Confining the equilibrium size of ²Σ⁺ in three electrons on charges 2, 1/2 and 3/4 (line)

Three electrons move in the continuum around fixed point charges: X(1), X(2) and X(3) lie on a line in that order, with spacing R. In atomic units Ĥ = h₁ + h₂ + h₃ + 1/r₁₂ + 1/r₁₃ + 1/r₂₃ + C/R, with h = −∇²/2 − 2/r_X(1) − (1/2)/r_X(2) − (3/4)/r_X(3). Here C/R is the centres' exact repulsion, so C is (3/8)/1 + 1/1 + (3/2)/2 = 2.125. The point group is C∞v, of whose rotations about the z axis only multiples of 45° are used to sort the states. E(R) is the lowest level in ²Σ⁺ (totally symmetric). Where is its minimum, with the shape held fixed?

Bounds are rounded outwards (lower ones down, upper ones up), and each chord's constant term comes from its rounded slope. Gaps and the percentage come from the printed numbers, and the gaps are rounded up.

At each size, h is replaced by certified lower bounds on its levels, and 1/r₁₂ by the smaller (Q r₁₂ Q)⁻¹ on a set Q of orbital pairs. That is Bazley's lower bound on E, and it also gives a ρ below the next level. A normalized ψ of K correlated Gaussians gives the upper bound λ, with residual r = (Ĥ − λ)ψ. For a shift c that makes Ĥ + c positive, (Ĥ − E)(Ĥ − ρ)/(Ĥ + c) ≥ 0. This weighted form of Temple's inequality puts E within the gap μ(ρ + c)/(ρ − λ) of λ, for a certified μ ≥ ⟨r|(Ĥ + c)⁻¹|r⟩, rounded up far enough to cover the rounding of λ. An uncertified scan with a small basis locates the well and guides the choice of sizes. At R = 2.39, where ρ = −3.105 and c = 16.011:

K | λ | weighted gap
16 | −3.238 | 0.0126·12.906/0.133 ≤ 1.223
32 | −3.244 | 0.00436·12.906/0.139 ≤ 0.405
64 | −3.2462 | 0.00110·12.906/0.1412 ≤ 0.1006
128 | −3.2466 | 0.000244·12.906/0.1416 ≤ 0.0223
256 | −3.24677 | 5.04×10⁻⁵·12.906/0.14177 ≤ 0.00459

The well's lowest upper bound is U = −3.24677, at R = 2.39. Other sizes, each with its own c, can do with fewer Gaussians where they lie well above that:

R | Bazley | ρ | K | λ | weighted gap | best lower bound L | seconds
0.3 | −0.1313 | −0.132 | 16 | −0.043 | no bound | −0.1313 | 22
0.7 | −2.6918 | −2.578 | 128 | −2.617 | 0.00142·13.087/0.039 ≤ 0.477 | −2.6918 | 52
1.15 | −3.1632 | −2.929 | 256 | −3.0943 | 0.000176·12.724/0.1653 ≤ 0.0136 | −3.1079 | 140
1.5 | −3.2743 | −3.007 | 256 | −3.19845 | 0.000105·12.777/0.19145 ≤ 0.00701 | −3.20546 | 140
1.75 | −3.3057 | −3.053 | 256 | −3.22833 | 8.01×10⁻⁵·12.933/0.17533 ≤ 0.00591 | −3.23424 | 160
1.9 | −3.3139 | −3.063 | 256 | −3.23766 | 7.24×10⁻⁵·13.019/0.17466 ≤ 0.00540 | −3.24306 | 120
2.39 | −3.3245 | −3.105 | 256 | −3.24677 | 5.04×10⁻⁵·12.906/0.14177 ≤ 0.00459 | −3.25136 | 130
3.2 | −3.2927 | −3.182 | 256 | −3.23795 | 2.99×10⁻⁵·13.054/0.05595 ≤ 0.00698 | −3.24493 | 120
3.38 | −3.2891 | −3.184 | 256 | −3.23516 | 2.83×10⁻⁵·13.088/0.05116 ≤ 0.00724 | −3.24240 | 120
3.65 | −3.2849 | −3.105 | 256 | −3.23104 | 2.17×10⁻⁵·13.213/0.12604 ≤ 0.00228 | −3.23332 | 140
4.15 | −3.2825 | −3.124 | 256 | −3.22408 | 1.68×10⁻⁵·13.264/0.10008 ≤ 0.00223 | −3.22631 | 130
4.8 | −3.2760 | −3.137 | 256 | −3.21685 | 1.39×10⁻⁵·13.321/0.07985 ≤ 0.00232 | −3.21917 | 110
5.7 | −3.2689 | −3.140 | 256 | −3.20991 | 9.48×10⁻⁶·13.388/0.06991 ≤ 0.00182 | −3.21173 | 120
6.9 | −3.2542 | −3.176 | 256 | −3.20435 | 6.52×10⁻⁶·13.417/0.02835 ≤ 0.00309 | −3.20744 | 120
8.3 | −3.2506 | −3.169 | 256 | −3.20055 | 5.00×10⁻⁶·13.475/0.03155 ≤ 0.00214 | −3.20269 | 100
10 | −3.2482 | −3.161 | 256 | −3.19769 | 3.94×10⁻⁶·13.527/0.03669 ≤ 0.00146 | −3.19915 | 110

Scaling lengths by R turns R²Ĥ into a kinetic energy plus R times a fixed potential, so R²E is concave and lies above its chords. Between sizes a and b, R²(E − U) is therefore at least its own chord less |U|(R − a)(b − R). Give each size with L > U the reach w = R√((L − U)/|U|), rounded down. By Cauchy–Schwarz, E stays above U between two sizes whose reaches add up to more than the step between them:

R | L − U | w | w + next w, against the step
0.3 | 3.11547 | 0.293 | 0.582 > 0.4
0.7 | 0.55497 | 0.289 | 0.526 > 0.45
1.15 | 0.13887 | 0.237 | 0.406 > 0.35
1.5 | 0.04131 | 0.169 | 0.277 > 0.25
1.75 | 0.01253 | 0.108 | 0.1722 > 0.15
1.9 | 0.00371 | 0.0642 | —
2.39 | −0.00459 | no reach | —
3.2 | 0.00184 | 0.0761 | 0.2001 > 0.18
3.38 | 0.00437 | 0.124 | 0.358 > 0.27
3.65 | 0.01345 | 0.234 | 0.563 > 0.5
4.15 | 0.02046 | 0.329 | 0.771 > 0.65
4.8 | 0.02760 | 0.442 | 1.034 > 0.9
5.7 | 0.03504 | 0.592 | 1.351 > 1.2
6.9 | 0.03933 | 0.759 | 1.726 > 1.4
8.3 | 0.04408 | 0.967 | 2.177 > 1.7
10 | 0.04762 | 1.21 | —

For small R, uniting the centres and dropping the electrons' repulsion (1s² 2s, charge 13/4) gives E ≥ −11.8828125 + 2.125/R, which is at least −1.26 up to R = 0.2. Its reach there is 0.156, and 0.449 > 0.1 joins it to R = 0.3. Over R ≤ 10, then, E is lowest between R = 1.9 and 3.2 (±25%), which proves a local minimum. The chords there, rounded down to R²E ≥ 14.91058 − 14.00949R and 24.67213 − 18.09382R, keep E above −3.2908 and −3.3174, so that minimum is in [−3.3174, −3.24677]. Reaching R = 10 from there costs at least 0.04762. Bazley's bounds alone do not exceed U on both sides, at these sizes.